The spatial extent of PSe⁺ from energy bounds alone

PSe⁺ has a bond of 1.96 Å, with z pointing from P to Se. Ĥ is the Coulomb Hamiltonian of 10 electrons (38 more are frozen) in 8 orbitals: 10σ² 11σ² 12σ² 5π⁴ of Hartree–Fock (RHF) in cc-pVTZ, and the 3 virtual combinations closest to the STO-3G space. Its rounded integrals define a finite-basis problem, not the continuum one. Energies are in mEh, with totals counted from E(RHF) = −2740.349 Eh. The Fock levels are 10σ −1248 (64% on Se), 11σ −936 (56% on P), 12σ −705 (54% on P), 5π −662 (66% on Se), 6π −199 (66% on P) and 13σ 104 (55% on P). Percentages are uncertified weights of orbitals on atoms and, below, of vectors in excitations i → a of the RHF determinant (only the largest are listed).

ψ is the lowest of 328 ¹A₁ states (in C₂v), and A is the spatial extent, Σr² over the 10 active electrons, about the centre of nuclear charge (in a₀²). Operators are projected on these states. Enclose ⟨A⟩ in ψ from the concavity of the lowest energy of Ĥ + λA, using a sharp floor under the second level and these trial states, found anew at each λ in fixed orbitals: Ritz vectors in the Hartree–Fock determinant's Krylov spaces. Bounds are rounded outwards. Widths are taken from the printed bounds; other table entries, intermediate steps and diagnostics use unrounded values.

As exceptions, the worked example's bounds on ⟨A⟩, its δ, each λ* and ratios quoted in the text come from the printed numbers. The Ritz bound U is rounded up, and Temple's L down.

Shell by shell, RHF gives 2×4.551 (10σ) + 2×10.418 (11σ) + 2×11.424 (12σ) + 4×7.513 (5π) ≈ 82.84. A's spectrum lies between A₋ = 59.7 and A₊ = 106.2. With ψ as a trial state, the lowest ¹A₁ level of Ĥ + λ(A − 82.8) obeys E₀(λ) ≤ E₀(0) + λ(⟨A⟩ − 82.8). So ⟨A⟩ is enclosed by a Ritz bound U ≥ E₀(0) and Temple's L = E − σ²/(β − E) ≤ E₀(±λ), where E and σ are a trial state's mean energy and spread. β is the second level (at λ = 0, 92% 5π → 6π) rounded down, and is proved by an untimed Cholesky factorization after lifting the lowest state. λ is in mEh per a₀².

Krylov 6 (6 functions) has U = −90.89. At λ = 5, L = −91.521 − 18.591²/(109 + 91.521) ≈ −93.25, so ⟨A⟩ ≥ 82.8 + (−93.25 + 90.89)/5 ≈ 82.3. At λ = −5, L = −93.207 − 20.212²/(105 + 93.207) ≈ −95.27, so ⟨A⟩ ≤ 82.8 + (−90.89 + 95.27)/5 ≈ 83.7.
λ | E | σ | β | L | ⟨A⟩
−20 | −116.21 | 24.0 | 81 | −119.15 | ≤ 84.3
−10 | −98.30 | 21.2 | 100 | −100.57 | ≤ 83.8
−5 | −93.21 | 20.2 | 105 | −95.27 | ≤ 83.7
−2 | −91.47 | 19.7 | 108 | −93.42 | ≤ 84.1
−1 | −91.12 | 19.5 | 108 | −93.03 | ≤ 85.0
0 | −90.89 | 19.3 | 108 | −92.77 | –
1 | −90.78 | 19.1 | 109 | −92.61 | ≥ 81.0
2 | −90.78 | 19.0 | 109 | −92.59 | ≥ 81.9
5 | −91.52 | 18.6 | 109 | −93.25 | ≥ 82.3
10 | −95.26 | 18.5 | 106 | −96.97 | ≥ 82.1
20 | −112.76 | 21.6 | 90 | −115.07 | ≥ 81.5

Summed over excited states, the uncertified curvature −E₀″(0) is χ = 2×1.37²/307 (55% 5π → 6π) + 2×1.01²/589 (52% 5π² → 6π²) + 2×4.45²/600 (59% 12σ → 13σ) + 2×3.12²/740 (57% 11σ → 13σ) + … ≈ 0.118. If the uncertainty δ = U − L(0) = 1.88 and χ stayed constant, ±λ would give a width of 2δ/λ + χλ, which is least, 1.3, at λ* = √(3.76/0.118) ≈ 5.6. Of the actual 1.4, rounding aside, about 44% comes from the errors of L, 44% from curvature and the rest from the error of U. Upper bounds E cannot replace L: doing so at λ = ±0.05 would claim [82.9712, 82.9771], and miss the true 82.9823.

For each trial space, trying round λ in a range set by λ*, the excitation gap and A's spread, and with the width in units of 0.145, the distance from RHF's 82.837 to the uncertified true 82.982:
trial | dimension | ms each | δ | λ* | best λ tried | lower | upper | width
RHF | 1 | <0.1 | 910 | 120 | ±20 | A₋ | A₊ | 320
Krylov 2 | 2 | 0.3 | 120 | 45 | ±20 | 72 | 92 | 140
Krylov 4 | 4 | 0.5 | 12 | 14 | ±10 | 81.0 | 85.0 | 28
Krylov 6 | 6 | 0.8 | 1.9 | 5.6 | ±5 | 82.3 | 83.7 | 9.7
Krylov 8 | 8 | 1 | 0.30 | 2.3 | ±2 | 82.71 | 83.25 | 3.7
Krylov 12 | 12 | 1 | 0.0025 | 0.21 | ±0.2 | 82.957 | 83.007 | 0.34
Krylov 16 | 16 | 2 | 3.2×10⁻⁵ | 0.023 | ±0.02 | 82.9795 | 82.9851 | 0.039

From Krylov 6 to Krylov 16, δ shrinks 59000-fold and the width 250-fold. The RHF value, 82.83731, is first excluded by Krylov 12, and Krylov 16 proves that correlation in this space raises ⟨A⟩ by 0.1421 to 0.1478 a₀². Of the uncertified shift, 0.145, changes of occupation (chiefly 11σ −0.018, 12σ −0.029, 5π −0.147, 6π +0.169 and 13σ +0.031) supply 0.204. The other −0.059 is off-diagonal, A_pq times the density matrix, with its largest terms from 5π–6π (4×1.88×0.0351 ≈ 0.26), 12σ–13σ (2×2.35×(−0.0357) ≈ −0.17) and 11σ–13σ (2×3.14×(−0.0208) ≈ −0.13).

Varying P–Se, with new orbitals but λ kept near its best value above, Krylov 16 gives:
P–Se | RHF value | β − U | δ | λ | lower | upper
1.70 Å | 73.35 | 276 | 2.2×10⁻⁶ | ±0.01 | 73.3993 | 73.4005
1.96 Å | 82.84 | 199 | 3.2×10⁻⁵ | ±0.02 | 82.9795 | 82.9851
2.30 Å | 96.77 | 131 | 0.00016 | ±0.05 | 97.078 | 97.097
2.60 Å | 110.53 | 92 | 0.012 | ±0.1 | 110.89 | 111.19
3.10 Å | 136.78 | 43 | 5.3 | ±0.1 | 83 | 188

So ⟨A⟩ rises at each step up to 2.60 Å.